Finite-size gap criteria for a 5-state chain with a matrix-product ground state

On an infinite chain with the states |0⟩, |1⟩, |2⟩, |3⟩, |4⟩, Ω has amplitudes ⋯A(s₁)A(s₂)⋯, where
A(0) = [[0,0,0], [0,0,0], [0,1,0]]
A(1) = [[0,1,0], [0,0,1], [0,0,0]]
A(2) = [[0,0,0], [1,0,0], [0,−1,0]]
A(3) = [[0,1,0], [0,0,0], [0,0,0]]
A(4) = [[1,0,0], [0,−1,0], [0,0,1]]
In H = Σhᵢ, each h projects 2 adjacent sites on the kernel of their density matrix in Ω. Bound the bulk gap Δ.

All bounds are rounded outwards (lower ones down, upper ones up).

The entries of A(s₁)A(s₂) give the 2-site states that occur in Ω:
(1,1): |12⟩ + |32⟩ + |44⟩
(1,2): −|14⟩ − |34⟩ + |41⟩ + |43⟩
(1,3): |11⟩ + |31⟩
(2,1): |24⟩ − |42⟩
(2,2): |10⟩ − |12⟩ + |21⟩ + |23⟩ + |44⟩
(2,3): |14⟩ − |41⟩
(3,1): |02⟩ − |22⟩
(3,2): −|04⟩ + |24⟩ + |40⟩ − |42⟩
(3,3): |01⟩ − |21⟩ + |44⟩
They span 9 of 25 dimensions. Products of length 2 span all 3×3 matrices and 3 sites have exactly 9 zero-energy states. So on any longer stretch those differ only by their end indices, and Ω is the infinite chain's only one. The range of h is the orthogonal complement, spanned by these orthogonal vectors (squared norms in brackets):
φ₁ = |00⟩ (1); φ₂ = |03⟩ (1); φ₃ = |13⟩ (1); φ₄ = |20⟩ (1); φ₅ = |30⟩ (1); φ₆ = |33⟩ (1)
φ₇ = |10⟩ − |23⟩ (2); φ₈ = |01⟩ + |12⟩ + |21⟩ − |32⟩ (4); φ₉ = |01⟩ − |10⟩ − |12⟩ + |21⟩ − |23⟩ + |32⟩ (6); φ₁₀ = 5|01⟩ + 4|10⟩ + |12⟩ − |21⟩ + 4|23⟩ + 5|32⟩ − 6|44⟩ (120)
φ₁₁ = |02⟩ + |22⟩ (2)
φ₁₂ = |04⟩ + |40⟩ (2)
φ₁₃ = |11⟩ − |31⟩ (2)
φ₁₄ = |14⟩ + |41⟩ (2)
φ₁₅ = |24⟩ + |42⟩ (2)
φ₁₆ = |34⟩ + |43⟩ (2)

H² is H plus anticommutators, and only those of overlapping terms can be negative. Projectors obey {h₁,h₂} ≥ −c(h₁ + h₂), where c² is the largest eigenvalue x < 1 of h₁h₂. Its distinct blocks with such an x above 0, with the inner products of the unnormalized vectors:
On the 26 states connected to |001⟩ h₁ and h₂ have ranks 16 and 16; (2x − 1)(x − 1)⁸(5120000x⁶ − 9785600x⁵ + 6234240x⁴ − 1516464x³ + 137674x² − 3325x + 18) = 0; x = 0.814
φ₁|2⟩, φ₄|2⟩, φ₁₁|2⟩ against |0⟩φ₁₁, |2⟩φ₁₁: [[1,0], [0,1], [1,1]]; (2x − 1)(x − 1) = 0; x = 1/2
φ₁|4⟩, φ₁₂|0⟩ against |4⟩φ₁, |0⟩φ₁₂: [[0,1], [1,1]]; (4x − 1)(x − 1) = 0; x = 1/4
On the 19 states connected to |014⟩ h₁ and h₂ have ranks 10 and 10; (25x − 1)(4x − 1)⁵(x − 1)⁴ = 0; x = 1/4
φ₁₁|4⟩, φ₁₂|2⟩, φ₁₅|2⟩ against |4⟩φ₁₁, |0⟩φ₁₅, |2⟩φ₁₅: [[0,1,1], [1,1,0], [1,0,1]]; (4x − 1)²(x − 1) = 0; x = 1/4
So c ≤ 0.903: H² ≥ (1 − 2c)H has coefficient −0.806 and fails.

Finite-size criteria. Let εₘ be the least nonzero level of m consecutive terms. Here ε₄ ≥ 0.0903, so for weights wⱼ the translates of (Σwⱼhⱼ)² sum to at least ε₄(Σwⱼ)²H/4, by Cauchy–Schwarz. That sum counts the products of terms n apart with weight qₙ = Σwⱼwⱼ₊ₙ. Compared with q₁H², it lacks only products of commuting terms, which are ≥ 0, and h² = h bounds its excess.
Knabe's flat weights: w = (1, 1, 1, 1), q = (4, 3, 2, 1), so 3H² + H ≥ (4²/4)·0.0903H, which is empty unless ε₄ > 1/4.
Gosset and Mozgunov's j(m + 1 − j): w = (2, 3, 3, 2), q = (26, 21, 12, 4), so 21H² + 5H ≥ (10²/4)·0.0903H, which is empty unless ε₄ > 1/5.

The transfer map E(X) = ΣA(s)XA(s)ᵀ is [[1,2,0], [1,1,1], [0,2,1]] on X₁₁,X₂₂,X₃₃, [[−1,1], [−1,−1]] on X₁₂,X₂₃ (likewise transposed) and 1 on X₁₃ (likewise transposed). From (x + 1)(x − 1)³(x − 3)(x² + 2x + 2)² = 0 its top eigenvalue is λ = 3, with left eigenvector L = diag(1, 2, 1) and right R = diag(1, 1, 1). The next in modulus is 1.414e^(±0.75πi), so the correlation length is 1.33.

Upper bound. Superpose, with phases zˣ = e^(ikx), the states in which site x has B in place of A, where B(0) = 0, B(1) = 2e₂₂, B(2) = 0, B(3) = e₂₂, B(4) = e₂₁ + e₃₂ in matrix units eᵢⱼ. A term of H feels only the copies with B under it, and each φ with N ≠ 0 contributes:
φ | N = ⟨φ|BA + zAB⟩ | tr(N†LNR)/‖φ‖²
φ₂ | ze₃₂ | 1
φ₃ | ze₁₂ | 1
φ₆ | ze₁₂ | 1
φ₇ | ze₃₂ | 1/2
φ₈ | e₂₁ | 1/2
φ₉ | −e₂₁ + ze₃₂ | 1/2
φ₁₀ | (1+6z)e₂₁ + (6+2z)e₃₂ | 19/20 + (2/5) cos k
φ₁₂ | ze₃₁ | 1/2
φ₁₃ | e₂₃ | 1
φ₁₄ | ze₁₁ + (−1−z)e₂₂ + e₃₃ | 3 + 2 cos k
φ₁₅ | (1−z)e₃₁ | 1 − cos k
φ₁₆ | ze₁₁ − ze₂₂ | 3/2
The sum 249/20 + (7/5) cos k, over λ²tr(LR) = 36, is the energy per site: 47/144 at k = 2π/3. Copies 0,1,2,3 sites apart overlap by 13/12, −13/36, −5/108, 1/9, and the Fourier sum of all overlaps is the squared norm per site, 261/148. So Δ ≤ 0.186. The single mode Σₓe^(ikx)(Oₓ − ⟨O⟩)Ω with O = |1⟩⟨4| and k = π gives 119/240. Optimizing B on 1, 2, 3 sites (36, 180, 900 parameters, 8 s) gives Δ ≤ 0.154, 0.134, 0.128 at k = 3π/4.

The lower bounds from each length follow, but no length makes a finite-size criterion positive. A semidefinite program also looks for a γ for which H² − γH splits into positive m-term pieces and positive distant products, so Δ ≥ γ.
m | largest matrix | εₘ ≥ | unknowns in the program | γ | seconds
2 | 26 | 0.0976 | 22 | fails (≈ −0.63) | 0.04
3 | 137 | 0.0642 | 840 | fails (≈ −0.0058) | 0.8
4 | 554 | 0.0903 | – | not run | 0.6

So Δ ≤ 0.128, and none of these lower bounds is positive.